Weighted clusters for the transverse-field Ising ferromagnet on a bond-depleted body-centred cubic lattice, J = (−0.5, −0.5, −1), h = 2

Spins 1/2 with Pauli matrices X, Y, Z sit on an infinite body-centred cubic lattice with 3/8 of its bonds removed. Its 3D cell has four sites (A, B1, B2, C), and B1(0,0,1) is B1 shifted by (0,0,1) cells. Each cell's ten bonds form three symmetry classes:
class 1, J₁ = −0.5: A–B1, A–B1(0,0,1), A–B1(−1,−1,0), A–B2, A–B2(0,0,−1), A–B2(1,1,0) (making sheets)
class 2, J₂ = −0.5: A–B1(0,−1,0), A–B2(0,1,0) (making three-site paths)
class 3, J₃ = −1: B1–C, B2–C(−1,0,1) (making three-site paths)
H = Σ J ZᵢZⱼ − h Σ Xᵢ counts each bond once, with h = 2. Bound the ground-state energy per site, e.

Bounds are rounded outwards (lower ones down, upper ones up). Unless stated otherwise, gaps and percentages come from the printed numbers.

Let z₁, z₂, z₃ be the means of ⟨ZZ⟩ over each class and x(A), x(B), x(C) those of ⟨X⟩ over each letter's sites. Then e = −0.75 z₁ − 0.25 z₂ − 0.5 z₃ − 0.5 x(A) − x(B) − 0.5 x(C). A site's X term anticommutes with its half of its bonds, of norm 2 at an A site, 1.5 at a B site and 1 at a C site. Their squares add, so e ≥ −(1/4)√(2² + 2²) − (1/2)√(2² + 1.5²) − (1/4)√(2² + 1²) ≥ −2.5162.

Any state bounds e from above. These repeat a unit along the given cell vectors, perhaps with commuting or disjoint gates on top, so that interval arithmetic can evaluate them on the infinite lattice.
optimized unit | repeated by | e ≤
four unentangled spins | (1,0,0) (0,1,0) (0,0,1) | −2.1878
four spins with 10 commuting gates exp(−iθSᶻSᶻ), one a bond, in local axes | (1,0,0) (0,1,0) (0,0,1) | −2.2112
one 16-site cluster | (1,2,1) (1,0,1) (1,0,−1) | −2.2074
one 16-site cluster joined by three 4-site gates | (1,1,0) (1,0,1) (0,2,2) | −2.2099

For Anderson's cluster bound, spread one cell's total couplings, −3 for z₁, −1 for z₂, −2 for z₃, −2 for x(A), −4 for x(B) and −2 for x(C), over the matching terms in a cluster, to make an operator W. Averaged over its symmetry copies, ⟨W⟩ = 4e in the ground state, so e ≥ λ/4 for its lowest eigenvalue λ. The weights can be tuned, and other terms added with weights that cancel over equivalent places, since neither changes that average. These are five of 38 clusters tried with tuned weights, each the best trade-off of bound and simplicity in its size range, except IV, picked as a weaker contrast:
I, B1 with its five neighbours: B1, A(0,1,0), C, A, A(0,0,−1), A(1,1,0)
II, B1 with its five neighbours and two further sites: B1, A(0,1,0), C, B2(0,2,0), B2(1,0,−1), A, A(0,0,−1), A(1,1,0)
III, C with its two neighbours and eight further sites: C, B1, B2(1,0,−1), A(0,1,0), A(1,−1,−1), A, A(1,0,0), A(0,0,−1), A(1,1,0), A(1,0,−1), A(0,−1,−1)
IV, A with its eight neighbours and two further sites: A, B1(0,−1,0), B2(0,1,0), C(0,−1,0), C(−1,1,1), B1, B2, B1(0,0,1), B2(0,0,−1), B1(−1,−1,0), B2(1,1,0)
V, B1 with its five neighbours and seven further sites: B1, A(0,1,0), C, B2(1,0,−1), A, A(0,0,−1), A(1,1,0), B2(0,0,−1), B2(1,1,0), B2(1,1,−1), B2(0,1,0), B2(0,1,−1), B2(1,2,0)

The table has certified lower bounds on e, with the number of free weights in brackets. The gap is from a row's best bound to the best trial state's energy, relative to that energy's magnitude, 2.2112.
cluster | sites | bonds by class | equal weights | tuned weights | added pair terms | added three-site terms | gap | seconds
I | 6 | 3+1+1 | −2.2658 | −2.2658 (1) | none free | none free | 2.5% | 0.2
II | 8 | 3+2+2 | −2.3927 | −2.2453 (5) | −2.2449 (9) | −2.2448 (13) | 1.5% | 0.4
III | 11 | 6+2+2 | −2.2380 | −2.2380 (1) | −2.2328 (4) | −2.2328 (11) | 0.98% | 1
IV | 11 | 6+2+2 | −2.2970 | −2.2793 (1) | none free | none free | 3.1% | 0.8
V | 13 | 12+4+2 | −2.2830 | −2.2318 (8) | −2.2288 (25) | not run | 0.80% | 24
On V, tuned weights close 71% of the gap from −2.2830 and added pair terms 4.2%. The 8 sites of II beat the 11 of IV by 0.0345.

Number the sites of III from 1 to 11. Each row's terms share its weight evenly.
for | terms | weight
z₁ | 2–6, 2–8, 2–9, 3–7, 3–10, 3–11 | −3
z₂ | 2–4, 3–5 | −1
z₃ | 1–2, 1–3 | −2
x(A) | 4, 5 | −0.5
x(A) | 6, 7, 8, 9, 10, 11 | −1.5
x(B) | 2, 3 | −4
x(C) | 1 | −2
Interval Cholesky factorization proves W ≥ −8.9520, so e ≥ −2.2380.

That optimum still tells apart operators that the lattice makes equivalent. Added terms equalize the sets (a) and (b) in turn, each the best of up to four tried, using two of the three further free weights.
set | added terms | mean just before its turn | weight
(a) | Z₄Z₉, Z₅Z₇, Z₅Z₁₀, Z₄Z₆, Z₄Z₈, Z₅Z₁₁ | 0.485 | 0.66
(a) | Z₆Z₇, Z₇Z₉, Z₈Z₁₀, Z₉Z₁₀, Z₆Z₁₁, Z₈Z₁₁ | 0.374 | −0.66
(b) | Y₄Y₉, Y₅Y₇, Y₅Y₁₀, Y₄Y₆, Y₄Y₈, Y₅Y₁₁ | −0.057 | 0.23
(b) | Y₆Y₇, Y₇Y₉, Y₈Y₁₀, Y₉Y₁₀, Y₆Y₁₁, Y₈Y₁₁ | −0.079 | −0.23
The seven earlier weights are now −3, −1, −2, −0.04, −1.96, −4, −2. With this rounding, W ≥ −8.9323, so e ≥ −2.2331, a gain of 0.0049. With unrounded weights, the two steps bring 85% and 15% of the gain. The table's −2.2328 comes from a separate certificate, with all four free weights tuned to seven decimals.

The best lower bound is the table's entry for V with added pair terms, whose certificate isn't printed. So −2.2288 ≤ e ≤ −2.2112, which is 0.0234 to 0.0410 below the unentangled state's −2.1878. Quantum Monte Carlo on 864 sites at temperature 1/10 gives an uncertified −2.2123 ± 0.0007, 94% of the way from the lower bound to the upper.
uncertified mean | optimum of cluster V | best trial state | difference × coefficient in e
z₁ | 0.5026 | 0.5698 | −0.0504
z₂ | 0.5005 | 0.5698 | −0.0173
z₃ | 0.4249 | 0.4552 | −0.0152
x(A) | 0.6858 | 0.5984 | 0.0437
x(B) | 0.7495 | 0.7020 | 0.0475
x(C) | 0.8435 | 0.8252 | 0.0092
The last column adds up to 0.0175, which differs from cluster V's gap of 0.0176 owing to rounding.

Retuning cluster III, without added terms, at other values of h gives these bounds, beside some of its uncertified means:
h | e ≥ | x(A) | x(B) | x(C)
0.5 | −1.5444 | 0.13 | 0.17 | 0.25
1 | −1.6785 | 0.26 | 0.35 | 0.48
1.5 | −1.9052 | 0.45 | 0.54 | 0.69
2.5 | −2.6659 | 0.92 | 0.88 | 0.94
3 | −3.1300 | 0.96 | 0.93 | 0.96
4 | −4.0924 | 0.99 | 0.96 | 0.98
Used as a trial state at another h, the original ground state has energy e + (−0.25 x(A) − 0.5 x(B) − 0.25 x(C))(h − 2), which can't be below that row's bound. Since e ≤ −2.2112, h = 2.5 gives 0.25 x(A) + 0.5 x(B) + 0.25 x(C) ≤ (−2.6659 + 2.2112)/(−0.5) ≤ 0.910 and h = 1.5 gives 0.25 x(A) + 0.5 x(B) + 0.25 x(C) ≥ (−1.9052 + 2.2112)/0.5 ≥ 0.612.